Effective mass along ∇y from the ground state's density, in a rectangular lattice with plane group p2mm

In the infinite continuum, H = −∇² + (∇²√ρ)/√ρ has ground state √ρ, where

ρ = 1 + 0.3 C₁ − 0.6 C₂
C₁ = cos x cos y
C₂ = cos 2x cos y

The coordinates are the phases of the reciprocal basis vectors, in which ∇² = ∂x² + 2∂y². For small k along ∇y the lowest band is φ|k|². Bound φ = m/m*, which is also a mean-field condensate's superfluid fraction at this density.

Bounds are rounded outwards (lower ones down, upper ones up). Percentages come from the printed numbers.

For periodic u, the state √ρ exp(iκ(y + u)) has energy κ²J, where J = ⟨ρ|∇(y + u)|²⟩ is a mean over the cell. The best u is exact to order κ², so φ = min J/2. Term by term, 0.1 ≤ ρ ≤ 1.9, so φ ≥ 0.1. By Cauchy–Schwarz, any conserved current also gives a lower bound. A uniform one gives φ ≥ 1/⟨1/ρ⟩ ≥ 0.83, and straight streamlines (Leggett) the mean of each line's harmonic mean, φ ≥ 0.86. At fixed y, ρ averages to 1, so no u(y) improves on φ ≤ 1.

Any u has a residual r = ∇·ρ∇(y + u), and correcting it would lower J by exactly ⟨r (−∇·ρ∇)⁻¹ r⟩. Replacing ρ there by its extremes puts the minimum between J − R/0.1 and J − R/1.9, where R = ⟨r (−∇²)⁻¹ r⟩. These seven waves are needed, with −∇²f = tf:

wave | t | mean square
f₁ = cos x sin y | 3 | 1/4
f₂ = cos 2x sin y | 6 | 1/4
f₃ = sin 2y | 8 | 1/2
f₄ = cos x sin 2y | 9 | 1/4
f₅ = cos 2x sin 2y | 12 | 1/4
f₆ = cos 3x sin 2y | 17 | 1/4
f₇ = cos 4x sin 2y | 24 | 1/4

∇y·∇C₁ = −2 f₁ and ∇y·∇C₂ = −2 f₂. So u = 0 has r = −0.6 f₁ + 1.2 f₂ and R = 0.6²×(1/4)/3 + 1.2²×(1/4)/6 ≈ 0.09000, giving 0.550 ≤ φ ≤ 0.977, which gains nothing from below. Next vary u in f₁ and f₂.

−∇·(C₁∇f₁) = f₃ + (3/2) f₅
−∇·(C₂∇f₁) = (3/4) f₄ + (7/4) f₆
−∇·(C₁∇f₂) = (3/2) f₄ + (5/2) f₆
−∇·(C₂∇f₂) = f₃ + 3 f₇

With coefficients c₁ and c₂, J = 2 + 0.3 c₁ − 0.6 c₂ + 0.75 c₁² + 1.5 c₂². Near its minimum, u = −0.2 f₁ + 0.2 f₂ has J ≈ 1.9100 and
r = 0.18 f₃ − 0.18 f₄ + 0.09 f₅ − 0.36 f₆ + 0.36 f₇.
Then R ≈ 0.00635 (its largest parts being 32% from f₃, 30% from f₆ and 21% from f₇), so 0.923 ≤ φ ≤ 0.954. The best u has the symmetry of ∇y·∇ρ, and all such waves up to a cutoff give:

symmetrized waves in u | J/2 ≤ | φ ≥ | φ ≤ | width/(1 − φ) | time
3 with t ≤ 6 | 0.956 | 0.923 | 0.954 | 63% | 0.9 ms
7 with t ≤ 12 | 0.954 | 0.934 | 0.953 | 38% | 0.6 ms
16 with t ≤ 32 | 0.9510 | 0.9490 | 0.9509 | 3.8% | 0.6 ms
36 with t ≤ 67 | 0.95068 | 0.95039 | 0.95066 | 0.55% | 0.9 ms
80 with t ≤ 147 | 0.950619 | 0.950600 | 0.950618 | 0.036% | 1 ms
176 with t ≤ 323 | 0.95061418 | 0.95061374 | 0.95061416 | 0.00085% | 2 ms

So 1.05195150 ≤ m*/m ≤ 1.05195198. Second order in ρ − 1 gives 1 − 0.09000/2, which is provably too high, by about 8.9% of 1 − φ. Along ∇x, φ lies in [0.9235, 0.9236], so that direction is heavier.

Changing the modulation gives:

ρ | second order | certified φ
1 + 0.15 C₁ − 0.3 C₂ | 0.9888 | [0.9885, 0.9886]
1 − 0.6 C₂ | 0.9700 | [0.9687, 0.9688]
1 + 0.3 C₁ | 0.9850 | [0.9847, 0.9848]